Lower bounds from spin-reflection positivity for a 12-site piece of the square lattice in the Hubbard model

The sites, with one orbital each, lie on a square grid:

     1       2
 3   4   5   6
 7   8   9  10
        11  12

The 15 nearest-neighbour bonds are 3–4–5–6, 7–8–9–10, 11–12, 1–4, 2–6, 3–7, 4–8, 5–9, 6–10, 9–11 and 10–12. The Hamiltonian is H = −t Σ hᵢⱼ + U Σ nᵢ↑nᵢ↓, where hᵢⱼ = Σσ (c†ᵢσ cⱼσ + h.c.) hops along a bond. Here t = 1 and U = 2, so energies are in units of t.

E(M) is the lowest energy of this finite lattice model with 12 electrons and Sᶻ = M, that is, with total spin at least M. We certify these energies and the spin gap.

Bounds are rounded outwards (lower ones down, upper ones up), unless marked ≈. Differences and percentages come from the printed numbers, and errors marked < are rounded up.

Sites 1, 2, 3, 5, 8, 10 and 11 form one sublattice, against five in the other, and we start from half the difference, M = 1. Exchange particles and holes for the down spins, with a sign on one sublattice. A state becomes a 792×792 matrix W, indexed by the occupations a of seven up electrons and b of seven down holes. H acts as L(W) = TW + WT + D∘W, where T is the spinless hopping, ∘ multiplies entries, and D(a, b) = 14 − 2a·b. The cross term is minus a Gram matrix.

Replacing a Hermitian W by |W| can't raise that term and changes no other, so some lowest state has W₀ ⪰ 0 (Lieb). If W ≻ 0 and L(W) ⪰ eW, then E(1) tr(W₀W) = tr(W₀L(W)) ≥ e tr(W₀W). This matrix form of Barta's bound needs only 792×792 factorizations for 627,264 amplitudes. The one-electron levels are ±2.863, ±2.004, ±1.336, ±0.786, ±0.621 and 0 (twice). W = 1 has L(W) = 2T, so the lowest seven give e ≈ 2×(−7.610) = −15.220. The best determinant found gives −9.82587 and a converged Lanczos vector −10.42048. Errors below are measured from the latter, as shares of the correlation energy between the two, 0.59461.

The matrix exp(−βT) is a projected spin-density-wave state, and multiplying its entries by exp(−gD), a Gutzwiller factor, keeps it positive. With tr W² = 1 and δ = 10⁻⁷ added to the diagonal, the largest e and the Rayleigh quotient bracket E(1) (a dash is below −100):

β | g = 0 | g = 0.05 | g = 0.1 | g = 0.2 | g = 0.3
0.3 | [−12.3, −6.9] | [−12.5, −6.5] | [−12.7, −6.1] | [−13.0, −5.3] | [−13.3, −4.5]
0.5 | [−11.7, −8.7] | [−11.6, −8.5] | [−11.8, −8.1] | [−12.2, −7.4] | [−12.5, −6.5]
0.7 | [−38, −9.43] | [−12.7, −9.3] | [−11.23, −9.2] | [−11.6, −8.6] | [−12.0, −7.8]
1.5 | [–, −9.76] | [−43, −9.99] | [−18.4, −10.12] | [−11.6, −10.06] | [−11.5, −9.62]
3 | [–, −9.63] | [−60, −9.95] | [−33, −10.16] | [−24, −10.28] | [−19.8, −10.01]
10 | [–, −9.53] | [–, −9.85] | [–, −10.08] | [–, −10.23] | [−83, −10.01]

The best lower bound here, at β = 0.7 and g = 0.1, errs by 136%, and the best upper bound, at β = 3 and g = 0.2, by 24%. The latter state's own lower bound is worse than that of W = 1. Lanczos vectors grown from W = 1 needn't be positive, so δ is tuned for their lower bounds.

steps | least eigenvalue of W | δ | E(1) ≥ | error | E(1) ≤ | error
4 | −0.03 | 0.1 | −12.73 | 388% | −8.457 | 330%
8 | −0.01 | 0.1 | −11.26 | 141% | −10.042 | 64%
12 | −0.01 | 0.3 | −12.70 | 383% | −10.356 | 11%
16 | −0.002 | 0.01 | −12.25 | 308% | −10.4148 | 0.96%
24 | −6×10⁻⁵ | 3×10⁻⁴ | −10.71 | 49% | −10.42045 | 0.0050%
32 | 5×10⁻⁷ | 3×10⁻⁵ | −10.445 | 4.1% | −10.42048 | <0.002%

After 99 Lanczos steps, W's eigenvalues begin 0.901, 0.198, 0.170, 0.146 and 0.140. With δ = 10⁻⁹ it proves −10.42049 ≤ E(1) ≤ −10.42048, in 6.4 s. Other sectors go the same way.

M | size of W | free electrons | E(M) ≥ | E(M) ≤ | E(M) − E(M − 1)
0 | 924 | −15.220 | −10.4205 | −10.4204 | –
1 | 792 | −15.220 | −10.4205 | −10.4204 | [−0.0001, 0.0001]
2 | 495 | −13.978 | −9.6281 | −9.6280 | [0.7923, 0.7925]
3 | 220 | −12.406 | −8.6189 | −8.6188 | [1.0091, 1.0093]
4 | 66 | −9.734 | −6.8563 | −6.8562 | [1.7625, 1.7627]
5 | 12 | −5.726 | −4.0939 | −4.0938 | [2.7623, 2.7625]
6 | 1 | 0.000 | 0.0000 | 0.0000 | [4.0938, 4.0939]

So E(1) belongs to a triplet, no state lies more than 0.0001 below it, and the lowest state of higher spin is 0.7923 to 0.7925 above it, against 1.242 for free electrons.